CH⁶⁺ at a bond length of 0.15: finding a lower bound with a short, complete proof

An electron moves around two fixed nuclei on the z axis: A, of charge 6, at z = −0.075, and B, of charge 1, at z = 0.075. Its distances are a from A and b from B. E is the ground-state energy. In atomic units, without the constant Coulomb energy between A and B,
  H = −∇²/2 + V, with V = −6/a − 1/b.
A large variational calculation gives a computed E, which guides the searches but is not used in the proofs. The task is to prove a lower bound without a basis set, and to find an upper bound.

Use the prolate spheroidal coordinates λ = 20(a + b)/3 and μ = 20(a − b)/3, and let p = λ² − μ², so that λ ≥ 1, −1 ≤ μ ≤ 1 and V = 200μ/(3p) − 280λ/(3p). The lowest state is unique and has no nodes, so it is a function of λ and μ. With Δ = ∇²,
  |∇λ|² = 1600(λ² − 1)/(9p), |∇μ|² = 1600(1 − μ²)/(9p), ∇λ·∇μ = 0, Δλ = 3200λ/(9p), Δμ = −3200μ/(9p).

The local energy of φ = exp(−S) is
  W = Hφ/φ = V + ΔS/2 − |∇S|²/2.
For any state ψ of this form, integration by parts gives ⟨ψ|H − W|ψ⟩ = ∫|∇ψ − ψ∇φ/φ|²/2 ≥ 0, so E ≥ inf W (Barta's inequality). Here S must be finite inside the region. It may have cusps, but no kink across a surface, which would add a delta function to W. To be checked by hand, the proof must be short, so allow at most 20 terms in the numerator of W minus a constant, as one fraction in λ and μ. Limits are for ε → 0⁺. Proved bounds are rounded outwards, the window comes from the printed bounds, and its percentage is rounded up.

A beam search adds simple terms to S one at a time, within that limit, with constants sized from the variational calculation. At each step it keeps up to three forms of S, judged by their gap to the computed E and the length of the numerator, and in all it tries about 50. The steps below retrace the winning form, and show in hindsight that all but the last fall short of the final bound. Each new term is compared with others that are picked afterwards, from those that do clearly worse, or from the best few of those that are too long for the search.

Start with S = αλ + βμ, for which
  W = −800α²(λ² − 1)/(9p) − 800β²(1 − μ²)/(9p) + 40(40α − 21)λ/(9p) + 200(3 − 8β)μ/(9p).
A search over simple configurations finds a few that bound inf W from above.
  At λ = 1, μ = ε − 1 (at A), εW tends to C₁ = 800α/9 + 800β/9 − 80, which must not be negative.
  At λ = 3, μ = 1 (on the axis, 0.15 from B), W is W₁ = −800α²/9 + 200α/3 − 200β/9 − 80/3.
So inf W ≤ W₁ + C₁/4 = −800α²/9 + 800α/9 − 140/3 = −220/9 − 200(2α − 1)²/9. Whatever the coefficients, that is at most −24.4.

Some candidates for a term γf, with all the coefficients optimized (computed):
  f | terms in the numerator | best γ | inf W
  μ²/(0.5 + μ²) | 21 | −0.026 | −24.04
  1/λ | 8 | no gain (meaning under about 1% of what is left to gain)
  μ⁴ | 10 | −0.010 | −23.56
  ln(λ² + μ²) | 19 | no gain
  ln(4 − μ) | 11 | 0.63 | −23.07
  ln(0.5 + μ²) | 13 | −0.018 | −23.54
  ln(2 − μ²) | 13 | 0.031 | −23.27
The winning form has f = ln(4 − μ), for which Δf = (3200μ/(4 − μ) − 1600(1 − μ²)/(4 − μ)²)/(9p), so that S = αλ + βμ + γ ln(4 − μ) and
  W = −800α²(λ² − 1)/(9p) + 40(40α − 21)λ/(9p) + 200(3 − 8β)μ/(9p) + 1600γμ/(9p(4 − μ)) − 800γ(1 − μ²)/(9p(4 − μ)²) − 800(1 − μ²)(β − γ/(4 − μ))²/(9p).
A search over simple configurations finds a few that bound inf W from above.
  At λ = 3, μ = −1 (on the axis, 0.15 from A), W is W₁ = −800α²/9 + 200α/3 + 200β/9 − 40γ/9 − 130/3.
  At λ = 3, μ = 1 (on the axis, 0.15 from B), W is W₂ = −800α²/9 + 200α/3 − 200β/9 + 200γ/27 − 80/3.
  At λ = 2, μ = 0 (in the midplane), W is W₃ = −200α²/3 − 200β²/9 + 100βγ/9 − 25γ²/18 + 800α/9 − 25γ/18 − 140/3.
So inf W ≤ 23W₁/54 + W₂/10 + 64W₃/135 = −19040α²/243 − 2560β²/243 + 1280βγ/243 − 160γ²/243 + 18760α/243 + 1760β/243 − 440γ/243 − 3503/81 = −31651/1377 − 35(136α − 67)²/8262 − 5(32β − 8γ − 11)²/486. Whatever the coefficients, that is at most −22.98.

Some candidates for a term δf, with all the coefficients optimized (computed):
  f | terms in the numerator | best δ | inf W
  ln(λ) | 17 | −0.014 | −22.882
  λ² | 17 | no gain
  1/λ | 20 | 0.011 | −22.953
  ln(3 + μ) | 17 | 0.020 | −23.055
  1/λ² | 26 | 0.0050 | −22.999
  ln(2 − μ) | 17 | −0.031 | −23.047
The winning form has f = ln(λ), for which Δf = 1600(1/λ² + 1)/(9p), so that S = αλ + βμ + γ ln(4 − μ) + δ ln(λ).
The optimum has α ≈ 0.503, β ≈ 0.535, γ ≈ 0.618 and δ ≈ −0.0144. To leave room to round the coefficients, aim for E ≥ −22.89. No short proof of that is found, nor of E ≥ −22.9, so settle for E ≥ −22.95.

Round the coefficients to fractions one at a time, optimizing the rest again. Repeat with larger denominators, and keep the shortest proof found. With S = 0.505λ + 0.535μ + 0.6125 ln(4 − μ) − 0.015 ln(λ),
  p(V + 22.95) = 459λ²/20 − 280λ/3 + 200μ/3 − 459μ²/20
  pΔS/2 = −4/(3λ²) − 4/3 + 808λ/9 − 856μ/9 + 980μ/(9(4 − μ)) − 490(1 − μ²)/(9(4 − μ)²)
  p|∇S|²/2 = 800(101/200 − 3/(200λ))²(λ² − 1)/9 + 800(1 − μ²)(107/200 − 49/(80(4 − μ)))²/9
The variables separate, as p(W + 22.95) = F + G with
  F = −197/(150λ²) − 101/(75λ) + 4796/225 − 497λ/225 + 253λ²/900
  G = −256μ/9 − 459μ²/20 + 980μ/(9(4 − μ)) − 490(1 − μ²)/(9(4 − μ)²) − 800(1 − μ²)(107/200 − 49/(80(4 − μ)))²/9
Numerically, F is lowest near λ = 3.65, at 16.53, and G near μ = 0.31, at −16.43. As p > 0, it is enough to prove F ≥ 16.5 and G ≥ −16.5.
Clearing the denominators of F,
  N = 900λ²(F − 16.5) = −1182 − 1212λ + 4334λ² − 1988λ³ + 253λ⁴
Put λ = 1 + w, with w ≥ 0. Then
  N = 205 + 2504w − 112w² − 976w³ + 253w⁴
Rounding each coefficient down gives N ≥ Q, where
  Q = 205 + 2500w − 112w² − 976w³ + 253w⁴
    Its terms come closest to cancelling near w = 2.7, so try simple squares, including some that are small there, and choose among them by linear programming:
    = (14 + 285w)(3 − w)² + 253w²(5 − 2w)²/4 + 79 + 19w + 11w²/4 + 4w³
Clearing the denominators of G,
  M = 1800(16.5 + G)(4 − μ)² = 3879 − 11292μ + 7865μ² + 17772μ³ + 4486μ⁴
Put μ = 1 − 2v, with 0 ≤ v ≤ 1. Then
  M = 22710 − 151396v + 352388v² − 285728v³ + 71776v⁴
Rounding each coefficient down gives M ≥ 100R, where
  R = 227 − 1520v + 3520v² − 2860v³ + 717v⁴ = 130(1 − 3v)²(1 − v) + 70(1 − 4v + 3v²)² + 5(1 − v)²(5 + v²) + 2 + 82v⁴
In the final forms, every term is a product of squares and of factors that are nonnegative in the allowed ranges, so W ≥ −22.95 everywhere, and E ≥ −22.95.

For an upper bound, try ψ = P exp(−S), with S = αλ and P a polynomial. With the parameters optimized (computed), a constant polynomial gives −21.038.
For one more term in it, 10 candidates are tried. The best, and a few of those that do clearly worse, would give:
  μ: −22.718
  λμ: −22.007
  λ³: −21.040
  λ²: −21.041
Keep μ.
The other nine are tried for the next term, and are listed in the same way:
  μ⁴: −22.777
  μ²: −22.795
  μ³: −22.718
Keep μ².

Take S = 51λ/103 and P = 23 − 9μ + 2μ². By the variational principle E ≤ ⟨WP² + |∇P|²/2⟩/⟨P²⟩, where ⟨X⟩ is the mean of X with weight exp(−2S). Here
  W = V + ΔS/2 − |∇S|²/2 = 40(17340 − 4223λ + 53045μ − 17340λ²)/(31827p)
  P² = 529 − 414μ + 173μ² − 36μ³ + 4μ⁴
  |∇P|²/2 = 800(81 − 72μ − 65μ² + 72μ³ − 16μ⁴)/(9p)
The volume element is proportional to λ² − μ², with μ from −1 to 1 and λ from 1 to ∞. Every integrand is then a polynomial times exp(−kλ), and the integrals Aₙ of λⁿ exp(−kλ) obey Aₙ = A₀ + nAₙ₋₁/k.
With the exact means, ⟨P²⟩ ≈ 584.148 and ⟨WP² + |∇P|²/2⟩ ≈ −13315.0, which proves E ≤ −22.793.

Together, −22.95 ≤ E ≤ −22.793, a window of 0.157. The continuum starts at 0, so the state is bound, and the window is at most 0.69% of its binding energy.